Casimir bounds for a Heisenberg magnet on a graph of eleven sites and eleven bonds

Site i has spin sᵢ and spin vector Sᵢ (ħ = 1). Enclose the lowest eigenvalue E₀ of
  (a) H = 2S₁·S₂ + S₂·S₃ + 2S₃·S₄ + 2S₃·S₅ + 4S₅·S₆ + S₅·S₇ + S₆·S₈ + S₇·S₉ + 2S₈·S₁₀ + 2S₉·S₁₀ + 2S₁₀·S₁₁, with all spins 1/2
  (b) H = S₁·S₂ + S₂·S₃ + S₃·S₄ + S₃·S₅ + S₅·S₆ + S₅·S₇ + S₆·S₈ + S₇·S₉ + S₈·S₁₀ + S₉·S₁₀ + S₁₀·S₁₁, with all spins 3/2
  (c) H = 3S₁·S₂ + 5S₂·S₃ + S₃·S₄ + 5S₃·S₅ + 3S₅·S₆ + 3S₅·S₇ + 3S₆·S₈ + 3S₇·S₉ + S₈·S₁₀ + S₉·S₁₀ + S₁₀·S₁₁, with all spins 1/2
  (d) H = S₁·S₂ + S₂·S₃ + S₃·S₄ + 3S₃·S₅ + 3S₅·S₆ + 3S₅·S₇ + S₆·S₈ + S₇·S₉ + S₈·S₁₀ + S₉·S₁₀ + 3S₁₀·S₁₁, with all spins 3/2

Bounds are rounded outwards (lower ones down, upper ones up). Percentages come from the rounded numbers as printed.

(a) Giving each term its own lowest eigenvalue, E₀ ≥ −15. Larger blocks can do better, and the addition of angular momenta solves some of them.

If the spins of two groups of sites add up to p ≥ q, the scalar product of their spin vectors is at least −q(p + 1). Allowing stars (a site with some of its neighbours), write H as the sum of the left sides in
  2S₁·S₂ ≥ −2·(1/2)·(3/2) = −3/2
  S₃·S₄ ≥ −(1/2)·(3/2) = −3/4
  2S₅·S₆ ≥ −3/2
  S₇·S₉ ≥ −3/4
  S₃·(S₂ + S₄ + S₅) ≥ −(1/2)·(5/2) = −5/4
  S₅·(S₃ + S₆ + S₇) ≥ −5/4
  S₆·(S₅ + S₈) ≥ −(1/2)·2 = −1
  2S₁₀·(S₈ + S₉ + S₁₁) ≥ −2·(1/2)·(5/2) = −5/2
The shared terms add up: 1 + 1 = 2 for S₃·S₄, S₃·S₅; 2 + 1 + 1 = 4 for S₅·S₆. So E₀ ≥ −21/2 = −10.5.

For an upper bound, take the state with
  S₈ + S₉ + S₁₁ (spin 3/2) and S₇ + S₁₀ (spin 1) coupled to spin 1/2 up, with scalar product −5/2 and ⟨S₇ᶻ⟩ = ⟨S₁₀ᶻ⟩ = −1/6, ⟨S₈ᶻ⟩ = ⟨S₉ᶻ⟩ = ⟨S₁₁ᶻ⟩ = 5/18
  the singlets S₁·S₂ = S₃·S₄ = S₅·S₆ = −3/4
In a group of sites at its largest spin p, Sᵢ acts as sᵢ/p times the group's spin, and an inner bond gives sᵢsⱼ. The moments follow from a rule: if spins p and q are coupled to total spin S with Sᶻ = S, the first has the mean z component [S(S+1) + p(p+1) − q(q+1)]/(2S + 2). A bond between separate factors of the state gives ⟨Sᵢᶻ⟩⟨Sⱼᶻ⟩. This gives ⟨H⟩ = 2·(−3/4) + 2·(−3/4) + 4·(−3/4) − 5/12 + 2·(−5/12) + 2·(−5/12) + 2·(−5/12) = −107/12 ≤ −8.9166.

Hence −10.5 ≤ E₀ ≤ −8.9166, a gap of 18% of the trial energy's depth below the spectrum's mean (at 0). Numerically (uncertified) E₀ ≈ −9.3771, so the lower bound has 71% of the slack.

(b) Term by term, E₀ ≥ −165/4.

Allowing stars, write H as the sum of the left sides in
  S₁·S₂ ≥ −(3/2)·(5/2) = −15/4
  S₃·(S₂ + S₄ + S₅) ≥ −(3/2)·(11/2) = −33/4
  S₆·(S₅ + S₈) ≥ −(3/2)·4 = −6
  S₇·(S₅ + S₉) ≥ −6
  S₁₀·(S₈ + S₉ + S₁₁) ≥ −33/4
So E₀ ≥ −129/4 = −32.25.

For an upper bound, take the state with
  S₂ and S₁ + S₃ (spin 3) coupled to spin 3/2 down, with scalar product −6 and ⟨S₁ᶻ⟩ = ⟨S₃ᶻ⟩ = −6/5, ⟨S₂ᶻ⟩ = 9/10
  S₆ + S₇ + S₁₀ (spin 9/2) and S₅ + S₈ + S₉ + S₁₁ (spin 6) coupled to spin 3/2 up, with scalar product −63/2 and ⟨S₅ᶻ⟩ = ⟨S₈ᶻ⟩ = ⟨S₉ᶻ⟩ = ⟨S₁₁ᶻ⟩ = 21/20, ⟨S₆ᶻ⟩ = ⟨S₇ᶻ⟩ = ⟨S₁₀ᶻ⟩ = −9/10
  S₄ᶻ = 3/2
This gives ⟨H⟩ = −3 − 3 + (−6/5)·(3/2) + (−6/5)·(21/20) − 21/8 − 21/8 − 21/8 − 21/8 − 21/8 − 21/8 − 21/8 = −27.435.

Hence −32.25 ≤ E₀ ≤ −27.435, a gap of 18% of the trial energy's depth below the spectrum's mean (at 0).

(c) Term by term, E₀ ≥ −87/4.

Allowing stars, write H as the sum of the left sides in
  3S₆·S₈ ≥ −3·(1/2)·(3/2) = −9/4
  3S₇·S₉ ≥ −9/4
  3S₂·(S₁ + S₃) ≥ −3·(1/2)·2 = −3
  S₃·(S₂ + S₅) ≥ −1
  S₃·(S₂ + S₄ + S₅) ≥ −(1/2)·(5/2) = −5/4
  3S₅·(S₃ + S₆ + S₇) ≥ −3·(1/2)·(5/2) = −15/4
  S₁₀·(S₈ + S₉ + S₁₁) ≥ −5/4
Here 3 + 1 + 1 = 5 for S₂·S₃; 1 + 1 + 3 = 5 for S₃·S₅. So E₀ ≥ −59/4 = −14.75.

For an upper bound, take the state with
  S₁ + S₃ (spin 1) and S₂ + S₅ (spin 1) coupled to spin 0, with scalar product −2
  the singlets S₁₀·S₁₁ = S₆·S₈ = S₇·S₉ = −3/4
  S₄ᶻ = 1/2
This gives ⟨H⟩ = 3·(−1/2) + 5·(−1/2) + 5·(−1/2) + 3·(−3/4) + 3·(−3/4) − 3/4 = −47/4 = −11.75.

Hence −14.75 ≤ E₀ ≤ −11.75, a gap of 26% of the trial energy's depth below the spectrum's mean (at 0). Numerically E₀ ≈ −12.8253, so the lower bound has 64% of the slack.

(d) Term by term, E₀ ≥ −285/4.

Allowing stars, write H as the sum of the left sides in
  S₁·S₂ ≥ −(3/2)·(5/2) = −15/4
  2S₁₀·S₁₁ ≥ −2·(3/2)·(5/2) = −15/2
  S₃·(S₂ + S₄ + S₅) ≥ −(3/2)·(11/2) = −33/4
  2S₅·(S₃ + S₆ + S₇) ≥ −2·(3/2)·(11/2) = −33/2
  S₆·(S₅ + S₈) ≥ −(3/2)·4 = −6
  S₇·(S₅ + S₉) ≥ −6
  S₁₀·(S₈ + S₉ + S₁₁) ≥ −33/4
Here 2 + 1 = 3 for S₁₀·S₁₁, S₅·S₆, S₅·S₇; 1 + 2 = 3 for S₃·S₅. So E₀ ≥ −225/4 = −56.25.

For an upper bound, take the state with
  S₃ + S₆ + S₇ (spin 9/2) and S₅ coupled to spin 3 down, with scalar product −33/4 and ⟨S₃ᶻ⟩ = ⟨S₆ᶻ⟩ = ⟨S₇ᶻ⟩ = −11/8, ⟨S₅ᶻ⟩ = 9/8
  S₈ + S₉ + S₁₁ (spin 9/2) and S₁₀ coupled to spin 3 up, with scalar product −33/4 and ⟨S₈ᶻ⟩ = ⟨S₉ᶻ⟩ = ⟨S₁₁ᶻ⟩ = 11/8, ⟨S₁₀ᶻ⟩ = −9/8
  S₁ᶻ = −3/2, S₂ᶻ = S₄ᶻ = 3/2
This gives ⟨H⟩ = (−3/2)·(3/2) + (3/2)·(−11/8) + (−11/8)·(3/2) + 3·(−11/4) + 3·(−11/4) + 3·(−11/4) + (−11/8)·(11/8) + (−11/8)·(11/8) − 11/4 − 11/4 + 3·(−11/4) = −1557/32 ≤ −48.6562.

Hence −56.25 ≤ E₀ ≤ −48.6562, a gap of 16% of the trial energy's depth below the spectrum's mean (at 0).